The magnetization curve of the spin-½ Heisenberg double sawtooth chain

Each cell n ∈ ℤ has spins aₙ, bₙ and cₙ of length ½ (ħ = 1), and

H = H₀ − h Sᶻ_total, with H₀ = Σₙ [aₙ·bₙ + aₙ·cₙ + bₙ·aₙ₊₁ + cₙ·aₙ₊₁ + aₙ·aₙ₊₁].

Bound M, the ground state's Sᶻ per cell, for h ≥ 0.

Bounds on energies, M and h are rounded outwards (lower ones down, upper ones up). Widths come from the printed bounds.

Let e(h) be the ground-state energy per cell. At h = 1.2, the translates of

K = a₁·b₁ + a₁·c₁ + b₁·a₂ + c₁·a₂ + a₁·a₂ − 0.6 aᶻ₁ − 0.6 aᶻ₂ − 1.2 bᶻ₁ − 1.2 cᶻ₁

add up to H. The sectors of K begin at 3.05 for total Sᶻ = −2 (1 state), 0.106 for −1 (4), −1.9555 for 0 (6), −1.95 for 1 (4) and −0.55 for 2 (1). So e(1.2) ≥ −1.956.

Below, L ≤ e comes in the same way from clusters of up to ten spins, with the best added operator that cancels between translates. These are separate certificates, which are not printed, and L(1.2) = −1.89373 improves on the bound from K. A matrix-product state with ⟨H₀⟩ ≤ ε and magnetization m (both rounded safely) gives e ≤ U = ε − hm, rounded up. Reversing all spins shows that M ≥ 0 for h > 0. A ground state at h is a trial state at h′, so (h′ − h)M ≤ U(h) − L(h′), and the best h′ on each side gives the last column. A cluster certificate proves M = 1.5 for h > 4.001.

h | ε | m | U | L | proved M
0 | −1.29354 | 0.5 | −1.29354 | −1.29385 | within ±0.51
0.4 | −1.29354 | 0.5 | −1.49354 | −1.49369 | 0.4992 to 0.5003
0.8 | −1.29354 | 0.5 | −1.69354 | −1.69368 | 0.49962 to 0.50048
1.2 | −1.29354 | 0.5 | −1.89354 | −1.89373 | 0.49 to 0.71
1.6 | −0.7981 | 0.852 | −2.1613 | −2.177 | 0.66 to 0.99
2 | −0.5964 | 0.9655 | −2.5274 | −2.557 | 0.87 to 1.05
2.4 | −0.525 | 1 | −2.925 | −2.956 | 0.93 to 1.08
2.8 | −0.4053 | 1.0446 | −3.3301 | −3.363 | 0.96 to 1.14
3.2 | −0.1822 | 1.1188 | −3.7623 | −3.786 | 1.00 to 1.23
3.6 | 0.1528 | 1.217 | −4.2284 | −4.251 | 1.10 to 1.31
4 | 1.25001 | 1.5 | −4.74999 | −4.75001 | 1.24 to 1.5
4.4 | 1.25 | 1.5 | −5.35 | −5.35 | 1.5

The trial energy −1.29354 − 0.5h exceeds L(0) by at most 0.00031 and L(1.2) by at most 0.00019, so 0.5 − 0.00031/h ≤ M ≤ 0.5 + 0.00019/(1.2 − h) in between. For 0.3 ≤ h ≤ 0.9, this keeps M within 0.4989 to 0.5007, where 1/2 is 1/3 of saturation. The trial state at h = 0 has, averaged over n, ⟨aᶻₙ⟩ = −0.242, ⟨bᶻₙ⟩ = 0.371, ⟨cᶻₙ⟩ = 0.371, ⟨aₙ·bₙ⟩ = −0.356, ⟨aₙ·cₙ⟩ = −0.356, ⟨bₙ·aₙ₊₁⟩ = −0.356, ⟨cₙ·aₙ₊₁⟩ = −0.356 and ⟨aₙ·aₙ₊₁⟩ = 0.129.

At h = 0.8, the rows 0.4 and 1.2 give (−1.49369 + 1.69354)/0.4 ≤ M ≤ (−1.69354 + 1.89373)/0.4. That interval depends on the cluster (a run of sites in the order a₁, b₁, c₁, a₂, …) as follows.

best of up to three clusters of each length, by the sum of both L | L(0.4) | L(1.2) | M(0.8) | width, as a part of saturation | time
a₁…a₂ | −1.777 | −1.956 | 0 to 0.66 | 44% | 0.04 s
a₁…b₂ | −1.671 | −1.952 | 0.05 to 0.65 | 40% | 0.07 s
a₁…c₂ | −1.521 | −1.95001 | 0.43 to 0.65 | 15% | 0.1 s
a₁…a₃ | −1.4969 | −1.9032 | 0.491 to 0.525 | 2.3% | 0.2 s
a₁…b₃ | −1.4958 | −1.8972 | 0.494 to 0.510 | 1.1% | 0.4 s
a₁…c₃ | −1.4953 | −1.8953 | 0.4956 to 0.5044 | 0.59% | 1 s
first table (up to 10 spins) | −1.49369 | −1.89373 | 0.49962 to 0.50048 | 0.057% | 9 s

The rounded table can't prove an exactly flat plateau, but it limits how wide one can be. A state of magnetization M has ⟨H₀⟩ ≥ L + hM for every row of the first table. To be a ground state it must lie at or below every trial energy, which is possible only between the fields listed here for chosen values of M.

M | ⟨H₀⟩ ≥ | lowest h | highest h
0 | −1.29385 | 0 | (−1.29354 + 1.29385)/0.5 ≤ 0.01
1/2 | −1.29368 | 0 | (−0.7981 + 1.29368)/(0.852 − 0.5) ≤ 1.41
1 | −0.556 | (−0.556 + 0.7981)/(1 − 0.852) ≥ 1.63 | (−0.1822 + 0.556)/(1.1188 − 1) ≤ 3.15